Four strictly correlated electrons in a row of two model atoms

On a continuous line, the density ρ is a sum of normalized peaks, with weights 1.5 for exp(−3|x|) and 2.5 for exp(−|x − 3|). Pairs at distance d repel with w = 1/d. V is the least mean repulsion of any plan, a joint distribution of the four positions with density ρ.

Bounds on the repulsion are rounded outwards (lower ones down, upper ones up), but the terms of a sum to the nearest. Gaps come from the printed numbers.

Let N(x) be the mean number to the left of x. For falling, convex w, Seidl's plan is optimal (Colombo, De Pascale and Di Marino): draw t uniformly from (0, 1), and put the electrons where N(x) = t, t + 1, t + 2 and t + 3. It keeps the count in every interval as steady as whole numbers allow. Here the electrons' territories meet at x = 0.09, 2.09 and 3.22.

To bound its energy, cut t into K equal slices. Since w is convex, a pair's mean repulsion in a slice is at least w at its mean distance (Jensen), and at most the chord of w there, drawn across all distances that the positions' ranges allow (w at the least, if they are unbounded). For K = 5, with the chords from unrounded positions:
t | ranges of the positions | mean positions | repulsion ≥ | ≤
0 to 0.2 | −∞ to −0.51, 0.09 to 0.23, 2.09 to 2.42, 3.22 to 3.45 | −0.97, 0.16, 2.26, 3.33 | 0.885 + 0.310 + 0.233 + 0.476 + 0.315 + 0.935 ≥ 3.15 | 4.12
0.2 to 0.4 | −0.51 to −0.25, 0.23 to 0.45, 2.42 to 2.67, 3.45 to 3.73 | −0.365, 0.327, 2.552, 3.583 | 1.445 + 0.343 + 0.253 + 0.449 + 0.307 + 0.970 ≥ 3.76 | 4.03
0.4 to 0.6 | −0.25 to −0.11, 0.45 to 0.89, 2.67 to 2.87, 3.73 to 4.14 | −0.175, 0.638, 2.775, 3.923 | 1.230 + 0.339 + 0.244 + 0.468 + 0.304 + 0.871 ≥ 3.45 | 3.71
0.6 to 0.8 | −0.11 to −0.01, 0.89 to 1.59, 2.87 to 3.04, 4.14 to 4.83 | −0.05, 1.25, 2.96, 4.45 | 0.769 + 0.332 + 0.222 + 0.585 + 0.313 + 0.671 ≥ 2.89 | 3.09
0.8 to 1 | −0.01 to 0.09, 1.59 to 2.09, 3.04 to 3.22, 4.83 to ∞ | 0.04, 1.86, 3.13, 5.83 | 0.549 + 0.324 + 0.173 + 0.787 + 0.252 + 0.370 ≥ 2.45 | 2.94

Averaging over the slices, with the last upper bound standing for V in gap/V:
K | V ≥ | V ≤ | gap/V | time
1 | 2.91 | no bound | – | <0.01 s
2 | 3.04 | 5.75 | 85% | 0.01 s
5 | 3.140 | 3.578 | 14% | 0.02 s
20 | 3.184 | 3.226 | 1.3% | 0.07 s
100 | 3.1901 | 3.1939 | 0.12% | 0.3 s
500 | 3.19059 | 3.19097 | 0.012% | 2 s

The dual certificate is the Kantorovich potential u, whose slope at x is the leftward force from the other electrons when one is at x. With u(−∞) = 0, uncertified and from unrounded positions:
x | ρ | N(x) | the others | u′ | u
−2 | 0.014 | 0.010 | 0.1, 2.1, 3.2 | 0.32 | 0.91
−1 | 0.13 | 0.060 | 0.1, 2.2, 3.3 | 0.94 | 1.46
0 | 2.3 | 0.812 | 1.6, 3.1, 4.9 | 0.53 | 3.07
1 | 0.28 | 1.632 | −0.1, 2.9, 4.2 | −0.47 | 2.03
2 | 0.47 | 1.958 | 0.1, 3.2, 6.4 | 0.50 | 2.10
3 | 1.3 | 2.750 | 0.0, 1.4, 4.6 | −0.13 | 2.58
4 | 0.46 | 3.540 | −0.1, 0.7, 2.8 | −0.86 | 1.67
5 | 0.17 | 3.831 | 0.0, 1.7, 3.1 | −0.40 | 1.07
6 | 0.062 | 3.938 | 0.1, 2.0, 3.2 | −0.21 | 0.78
7 | 0.023 | 3.977 | 0.1, 2.0, 3.2 | −0.13 | 0.61

Moving the peaks, with their shapes fixed (K = 200):
centres | V ≥ | V ≤
0, 1.5 | 4.6121 | 4.6134
0, 2.25 | 3.7239 | 3.7252
0, 4.5 | 2.6457 | 2.6471
0, 6 | 2.3949 | 2.3961